Six quantum particles joined as a network of 7 bonds: bounds from springs

Six distinguishable particles of mass 1 move in the three-dimensional continuum at zero total momentum. They are bonded along 13, 23, 25, 34, 36, 45, 56, and H = Σpᵢ²/2mᵢ + Σ_bonds v(r), with ħ = 1. Bound the ground-state energy E for v = −1/r and v = r.

Bounds are rounded outwards (lower ones down, upper ones up), and the constants in their formulas in the safe direction. Percentages come from the printed numbers.

If the kinetic energy is at least Σap², with each p conjugate to its bond, then E is at least the sum of the lowest levels e(a) of ap² + v. The naive split divides each particle's 1/2m equally among its bonds. Any springs kr²/2 on the bonds give a split that wastes nothing: if their ground state has ⟨r²⟩ = (3/2)D on a bond, then a = kD²/2 and p = Σₗ⟨rₗ·r⟩pₗ/⟨r²⟩ (optimized Hall–Post). In the tables D, a and e are rounded down in turn, and sums count each bond of a row. For k = 1 the normal modes' z = ω² solve (z − 2)²(z³ − 10z² + 28z − 18) = 0, and are 0.914, 2, 2, 3.57, 5.51, so Σω = ΣD ≈ 8.02.
bonds | naive a | D | a
13 | 1/2 + 1/8 = 5/8 | 1.305173 | 0.851738
23, 34, 36 | 1/4 + 1/8 = 3/8 | 1.107022 | 0.612748
25, 45, 56 | 1/4 + 1/6 = 5/12 | 1.132114 | 0.640841

For v = −1/r, scaling gives e(a) = −0.25/a. The best springs obey k ∝ 1/D^(3/2), solved by iteration (0.04 s) and rounded.
bond | naive e | e at k = 1 | tuned k | D | a | e
13 | −0.4000 | −0.2936 | 0.48 | 1.83264 | 0.80605 | −0.3102
23 (×3) | −0.6667 | −0.4080 | 1 | 1.12162 | 0.62901 | −0.3975
25 (×3) | −0.6000 | −0.3902 | 0.96 | 1.15059 | 0.63545 | −0.3935
Summing over bonds gives E ≥ −4.2001 (naive), −2.6882 (k = 1) and −2.6832 (tuned k). Parabolas α + 0.0442 kr²/2 that touch v lie above it, so envelope theory gives Σα + (3/2)Σω ≤ −3.5758 + 11.3374 × √0.0442, and E ≤ −1.1922. A Gaussian with variances sD has ⟨H⟩ ≤ 2.8344/s − 5.0810/√s, so E ≤ −2.2770 at s = 1.24. Write it as exp(−ρ²/4s). Any function of this hyperradius ρ sees at most −0.75584∇² − 18.675/ρ in 15 dimensions, the operator that reproduces those terms, so E ≤ −2.3541. A sum of 50 Gaussians reaches −2.5263 (10 s).
Thus −2.6832 ≤ E ≤ −2.5263. Relative to the best upper bound, the three splits fall short by 66%, 6.4% and 6.2%, and the envelope misses by 53%. Tuning the springs closes 3% of the gap left at k = 1.

For v = r, scaling gives e(a) ≥ 2.3381 a^(1/3). The best springs obey k ∝ 1/√D, solved by iteration (0.04 s) and rounded.
bond | naive e | e at k = 1 | tuned k | D | a | e
13 | 1.999 | 2.216316 | 0.9 | 1.370525 | 0.845252 | 2.210676
23 (×3) | 1.686 | 1.985898 | 1 | 1.109825 | 0.615855 | 1.989249
25 (×3) | 1.746 | 2.015795 | 0.99 | 1.136622 | 0.639495 | 2.014383
Summing over bonds gives E ≥ 12.295 (naive), 14.221395 (k = 1) and 14.221572 (tuned k). Parabolas α + 0.711 kr²/2 that touch v lie above it, so envelope theory gives Σα + (3/2)Σω ≤ 5.023 + 11.909 × √0.711, and E ≤ 15.065. A Gaussian with variances sD has ⟨H⟩ ≤ 2.97702/s + 12.0154 √s, so E ≤ 14.263 at s = 0.626. Functions of its hyperradius see at most −0.793872∇² + 3.15447 ρ in 15 dimensions, so E ≤ 14.252. A sum of 50 Gaussians reaches 14.235 (2.7 s).
Thus 14.221572 ≤ E ≤ 14.235. Relative to the best upper bound, the three splits fall short by 14%, 0.096% and 0.094%, and the envelope misses by 5.8%. Tuning the springs closes 1% of the gap left at k = 1.